A lower bound worked in full for CH₃SH⁺ with C–H1 at 1.9 Å, (3e, 3o)

The model geometry is Cs, with these bond lengths in Å: C–S 1.78; C–H1 1.09; C–H2, C–H3 1.10; S–H4 1.36. Angles: H1–C–S 108°, H2–C–S 109°, H4–S–C 99°. Dihedrals: H2–C–S–H4 59°, H1–C–S–H4 180°. From there C–H1 is set to 1.9 Å, the pieces moving rigidly. H is the Coulomb Hamiltonian of 3 electrons in the 3 natural orbitals of a ²A″ CASSCF/cc-pVDZ solution, with 11 inner orbitals (9 a′, 2 a″) kept full.

Orbitals (Cs labels; main atomic weights):
1 (a′): σ(C–H1); C 2p 47%, H1 1s 43%
2 (a″): S 3p
3 (a′): σ*(C–H1); H1 1s 56%, C 2p 34%

With E_pq = Σ_σ a†_pσ a_qσ, and leaving out the constant energy of the nuclei and inner orbitals, H = Σ h_pq E_pq + ½ Σ (pq|rs)(E_pq E_rs − δ_qr E_ps). The integrals below, rounded to whole millihartrees (mEh), define this finite model, whose lower bounds say nothing about the continuum. Those not related to them by permutation symmetry are zero.
h₁₁ = −1348, h₂₂ = −1178, h₃₃ = −1101, h₁₃ = −62
(11|11) = 484, (22|22) = 479, (33|33) = 529, (11|22) = 223, (11|33) = 491, (22|33) = 217
(12|12) = 1, (13|13) = 173, (23|23) = 1
(11|13) = 7, (12|23) = 1, (13|22) = 46, (13|33) = −16

Enclose its lowest doublet energy E by a trial state and a certificate short enough to check.

Energy bounds are rounded outwards (lower ones down, upper ones up), and floors on eigenvalues and the certificate's constant are rounded down. Gaps come from the printed energies.

The determinant Φ with occupations |210⟩ has E₀ = 2h₁₁ + h₂₂ + (11|11) + 2(11|22) − (12|12) = −2945. These orthogonal functions have its spin:
E₃₁²Φ/2, with coupling to Φ (13|13) = 173, lies −2h₁₁ + 2h₃₃ − (11|11) + (33|33) − 2(11|22) + 2(22|33) + (12|12) − (23|23) = 527 above it
On Φ and these, H − E₀ has the lower triangle [0; 173, 527]. The coefficients 1, −0.3 give E ≤ −2945 − 56.37/1.09 ≤ −2996.71. Full CI, which is numerically exact, gives E ≤ −2996.734, so the correlation energy E₀ − E is 51.734 mEh.

On 3 electrons, H is a sum over pairs of K = (h + h′)/2 + v, where h and h′ act on the pair's two electrons and v is their repulsion. A doublet has on average 1.5 singlet and 1.5 triplet pairs. Each costs at least K's lowest eigenvalue for its spin (the D condition). The normalized pair 11 has 2×(−1348)/2 + 484 = −864.0, and 12 has (−1348 − 1178)/2 + 223 ± 1. Here are K's blocks, as rounded lower triangles, each with a floor on its eigenvalues that was proved by exact elimination.
Singlet 11, 13, 22, 33: [−864.0; −33.9, −560.5; 1.0, 1.4, −699.0; 173.0, −66.5, 1.0, −572.0] ≥ −944.4
Singlet 12, 23: [−1039.0; 16.0, −921.5] ≥ −1041.2
Triplet 12, 23: [−1041.0; −14.0, −923.5] ≥ −1042.7
Triplet 13: −906.5
So E ≥ −1.5×1041.2 − 1.5×1042.7 ≥ −3125.9, a gap of 250% of the correlation energy.

Holes give the Q condition. The full shell has the Fock elements F₁₁ = −1348 + 484 + 2×223 − 1 + 2×491 − 173 = 390, F₂₂ = −1178 + 479 + 2×223 − 1 + 2×217 − 1 = 179, F₃₃ = −1101 + 529 + 2×491 − 173 + 2×217 − 1 = 670 and F₁₃ = 20, and the energy tr(h + F) = −2388. Its 3 holes have −F for h and the same repulsion, and form 1.5 singlet and 1.5 triplet pairs.
Singlet 11, 13, 22, 33: [94.0; −4.2, 134.0; 1.0, 1.4, 300.0; 173.0, −36.8, 1.0, −141.0] ≥ −235.2
Singlet 12, 23: [−60.5; 37.0, −206.5] ≥ −215.4
Triplet 12, 23: [−62.5; −35.0, −208.5] ≥ −216.5
Triplet 13: −212.0
So E ≥ −2388 − 1.5×235.2 − 1.5×216.5 ≥ −3065.6, a gap of 133%.

Subtracting squares first does better. Let γ_pq = ⟨E_pq⟩ and Γ_pq,rs = Σ_στ ⟨a†_pσ a†_qτ a_sτ a_rσ⟩ = Γ_qp,sr = Γ_rs,pq in a real state, so that ⟨H⟩ = Σ h_pq γ_pq + ½ Σ (pr|qs) Γ_pq,rs. ‖B‖² is ⟨B†B⟩ summed over any spin components, P†_pq = a†_p↑a†_q↓ + a†_q↑a†_p↓ (one term if p = q), and σ_pq = a†_p σ a_q with Pauli's matrices.
s₁ = ‖P†₂₂‖² = 1 − γ₂₂ + 0.5Γ₂₂,₂₂
s₂ = ‖E₁₃ + 0.31E₂₂ + 0.3E₃₁ − 0.31‖² = 0.0961 + 0.09γ₁₁ − 0.0961γ₂₂ + γ₃₃ − 0.806γ₁₃ + 1.09Γ₁₃,₃₁ + 0.0961Γ₂₂,₂₂ + 0.6Γ₁₁,₃₃ + 0.806Γ₁₂,₃₂
s₃ = ‖σ₁₃ − 0.3σ₃₁ − 0.01σ₂₂‖² = 0.27γ₁₁ + 0.0003γ₂₂ + 3γ₃₃ − 2.18Γ₁₃,₁₃ − 1.09Γ₁₃,₃₁ − 0.0003Γ₂₂,₂₂ + 1.8Γ₁₁,₃₃ + 0.028Γ₁₂,₂₃ + 0.014Γ₁₂,₃₂
s₄ = ‖−E₂₂ + 0.57E₁₃ + 0.17E₃₁ + 1‖² = 1 + 0.0289γ₁₁ − γ₂₂ + 0.3249γ₃₃ + 1.48γ₁₃ + 0.3538Γ₁₃,₃₁ + Γ₂₂,₂₂ + 0.1938Γ₁₁,₃₃ − 1.48Γ₁₂,₃₂

In ⟨H⟩ − 304.4s₁ − 79.7s₂ − 58.8s₃ − 4.3s₄, these coefficients change:
constant: −304.4 − 0.0961×79.7 − 4.3 ≥ −316.36
γ₁₁: −1348 − 0.09×79.7 − 0.27×58.8 − 0.0289×4.3 ≈ −1371.17
γ₂₂: −1178 + 304.4 + 0.0961×79.7 − 0.0003×58.8 + 4.3 ≈ −861.66
γ₃₃: −1101 − 79.7 − 3×58.8 − 0.3249×4.3 ≈ −1358.5
γ₁₃: −124 + 0.806×79.7 − 1.48×4.3 ≈ −66.13
Γ₁₃,₁₃: 491 + 2.18×58.8 ≈ 619.18
Γ₁₃,₃₁: 173 − 1.09×79.7 + 1.09×58.8 − 0.3538×4.3 ≈ 148.7
Γ₂₂,₂₂: 239.5 − 0.5×304.4 − 0.0961×79.7 + 0.0003×58.8 − 4.3 ≈ 75.36
Γ₁₁,₃₃: 173 − 0.6×79.7 − 1.8×58.8 − 0.1938×4.3 ≈ 18.51
Γ₁₂,₂₃: 2 − 0.028×58.8 ≈ 0.35
Γ₁₂,₃₂: 92 − 0.806×79.7 − 0.014×58.8 + 1.48×4.3 ≈ 33.3
Sharing each, unrounded, among its equal moments gives new integrals, and a new K.
Singlet 11, 13, 22, 33: [−887.17; −13.48, −596.95; 1.00, 1.41, −710.94; 18.51, −46.01, 1.00, −829.50] ≥ −892.61
Singlet 12, 23: [−892.42; 0.30, −892.08] ≥ −892.60
Triplet 12, 23: [−894.42; 0.06, −894.08] ≥ −894.44
Triplet 13: at least −894.35
So E ≥ −316.36 − 1.5×892.61 − 1.5×894.44 ≥ −2996.94, a gap of 0.40%, and with the short trial state −2996.94 ≤ E ≤ −2996.71.

What each square buys, with the weights optimized afresh each time:
square | E ≥ with those up to it | E ≥ with all but it
s₁ | −3029.0 | −3102.6
s₂ | −3015.1 | −3019.3
s₃ | −2997.9 | −3004.4
s₄ | −2996.9 | −2997.9

A semidefinite program over all squares of aa, a†a† and a†a (DQG) certifies −2996.743 (a gap of 0.017%, in 0.05 s). Adding T1 and T2′, the sums of two squares of cubic operators whose three-electron terms cancel, gives −2996.735 (exact but for rounding).